Testing a local energy with a kink for a quartic-plus-sextic potential on the line

(a) A particle on the line has H = −d²/dx² + V with V = 4x⁶ + 4x⁴ (ħ²/2m = 1). E₀ is its lowest energy. It is claimed that ξ = exp(2|x| − 65x²/24) has Hξ/ξ ≥ C = 17/12 for x ≠ 0, and hence that E₀ ≥ C. Check the argument and its conclusion.
(b) As in (a), with V = 9x⁶ + 4x⁴, ξ = exp(2|x| − 95x²/32) and C = 31/16.

Bounds are rounded outwards (lower ones down, upper ones up). Gaps and percentages come from the rounded numbers as printed.

(a) The ground state has no node, so work among even states. By symmetry all formulas are written for x > 0.

With W = −ξ′/ξ = 65x/12 − 2 and U = V + W′ − W²,
  W′ = 65/12 and W² = 4225x²/144 − 65x/3 + 4
  U = 4x⁶ + 4x⁴ − 4225x²/144 + 65x/3 + 17/12
  U − 17/12 = 4x⁶ + 4x⁴ − 4225x²/144 + 65x/3 = x²(x − 1)²(4x² + 8x + 16) + 24x(x − 19/20)² + 187x²/720 + x/150 ≥ 0
so the premise is right. But W jumps from 2 to −2 at the origin, which adds −4δ(x) to U. The argument proves only H + 4δ(x) ≥ 17/12.

For real W(x), integrating ‖ψ′ + Wψ‖² by parts gives H = A†A + U, with A = d/dx + W and U = V + W′ − W² (W(0) = 0 leaves no boundary term). As A†A ≥ 0, E₀ ≥ inf U, and a number lies under U if the difference can be written with no negative term. With W = bx³ + ax, U = (4 − b²)x⁶ + (4 − 2ab)x⁴ + (3b − a²)x² + a, and inf U is largest near a = 1.99 and b = 1.49. For W = 3x³/2 + 79x/40,
  W′ = 9x²/2 + 79/40 and W² = 9x⁶/4 + 237x⁴/40 + 6241x²/1600
  U = 7x⁶/4 − 77x⁴/40 + 959x²/1600 + 79/40
  U − 79/40 = 7x⁶/4 − 77x⁴/40 + 959x²/1600 = (7/4)x²(x² − 11/20)² + 7x²/100 ≥ 0
so E₀ ≥ 79/40 = 1.975. That exceeds C, so the conclusion happens to be true.

Upper bound. The mean energy of any trial state is at least E₀. The state ψ = e^(−ax²/2) has ⟨xⁿ⁺²⟩/⟨xⁿ⟩ = (n + 1)/(2a), and kinetic energy a/2. So ⟨H⟩ = a/2 + 15/(2a³) + 3/a², which has a minimum near a = 3.00, and a = 3 gives E₀ ≤ 3/2 + 5/18 + 1/3 = 19/9 < 2.112.

A more flexible state does better. Take ψ = (1 + 5x²/4)φ with φ = e^(−9x²/4), so that ψ′/φ = −45x³/8 − 2x. Averaging over the normalized φ², ⟨xⁿ⁺²⟩/⟨xⁿ⟩ = (n + 1)/9, so ⟨x²⟩ = 1/9, ⟨x⁴⟩ = 1/27, ⟨x⁶⟩ = 5/243, ⟨x⁸⟩ = 35/2187 and ⟨x¹⁰⟩ = 35/2187. Then
  norm = ⟨25x⁴/16 + 5x²/2 + 1⟩ = 25/432 + 5/18 + 1 = 577/432
  kinetic = ⟨2025x⁶/64 + 45x⁴/2 + 4x²⟩ = 125/192 + 5/6 + 4/9 = 1111/576
  potential = ⟨25x¹⁰/4 + 65x⁸/4 + 14x⁶ + 4x⁴⟩ = 875/8748 + 2275/8748 + 70/243 + 4/27 = 43/54
and E₀ ≤ (1111/576 + 43/54)/(577/432) = 4709/2308 < 2.041.

So 1.975 ≤ E₀ ≤ 2.041, a gap of 3.3% of the zero-point energy. Numerically (uncertified) E₀ ≈ 2.0269. On the same scale the lower bound misses it by 2.6%, and the upper bounds 2.112 and 2.041 by 4.2% and 0.70%. C ≈ 1.4167 lies below the numerical E₀ by 30% of that scale.

(b) With W = −ξ′/ξ = 95x/16 − 2 and U = V + W′ − W²,
  W′ = 95/16 and W² = 9025x²/256 − 95x/4 + 4
  U = 9x⁶ + 4x⁴ − 9025x²/256 + 95x/4 + 31/16
  U − 31/16 = 9x⁶ + 4x⁴ − 9025x²/256 + 95x/4 = x(x − 7/8)²(9x³ + 63x²/4 + 1579x/64 + 1520/49) + 607x³/6272 + 4083x²/28672 ≥ 0
so the premise is right. But W jumps from 2 to −2 at the origin, which adds −4δ(x) to U. The argument proves only H + 4δ(x) ≥ 31/16.

With W = bx³ + ax, U = (9 − b²)x⁶ + (4 − 2ab)x⁴ + (3b − a²)x² + a, and inf U is largest near a = 2.20 and b = 1.99. For W = 2x³ + 11x/5,
  W′ = 6x² + 11/5 and W² = 4x⁶ + 44x⁴/5 + 121x²/25
  U = 5x⁶ − 24x⁴/5 + 29x²/25 + 11/5
  U − 11/5 = 5x⁶ − 24x⁴/5 + 29x²/25 = 5x²(x² − 12/25)² + x²/125 ≥ 0
so E₀ ≥ 11/5 = 2.2. That exceeds C, so the conclusion happens to be true.

Upper bound. The state ψ = e^(−ax²/2) has ⟨xⁿ⁺²⟩/⟨xⁿ⟩ = (n + 1)/(2a), and kinetic energy a/2. So ⟨H⟩ = a/2 + 135/(8a³) + 3/a², which has a minimum near a = 3.46, and a = 7/2 gives E₀ ≤ 7/4 + 135/343 + 12/49 = 3277/1372 < 2.389.

A more flexible state does better. Take ψ = (1 + 3x²/2)φ with φ = e^(−21x²/8), so that ψ′/φ = −63x³/8 − 9x/4. Averaging over the normalized φ², ⟨xⁿ⁺²⟩/⟨xⁿ⟩ = 2(n + 1)/21, so ⟨x²⟩ = 2/21, ⟨x⁴⟩ = 4/147, ⟨x⁶⟩ = 40/3087, ⟨x⁸⟩ = 80/9261 and ⟨x¹⁰⟩ = 160/21609. Then
  norm = ⟨9x⁴/4 + 3x² + 1⟩ = 3/49 + 2/7 + 1 = 66/49
  kinetic = ⟨3969x⁶/64 + 567x⁴/16 + 81x²/16⟩ = 45/56 + 27/28 + 27/56 = 9/4
  potential = ⟨81x¹⁰/4 + 36x⁸ + 21x⁶ + 4x⁴⟩ = 360/2401 + 320/1029 + 40/147 + 16/147 = 6064/7203
and E₀ ≤ (9/4 + 6064/7203)/(66/49) = 89083/38808 < 2.296.

So 2.200 ≤ E₀ ≤ 2.296, a gap of 4.2% of the zero-point energy. Numerically (uncertified) E₀ ≈ 2.2758. On the same scale the lower bound misses it by 3.3%, and the upper bounds 2.389 and 2.296 by 5.0% and 0.89%. C = 1.9375 lies below the numerical E₀ by 15% of that scale.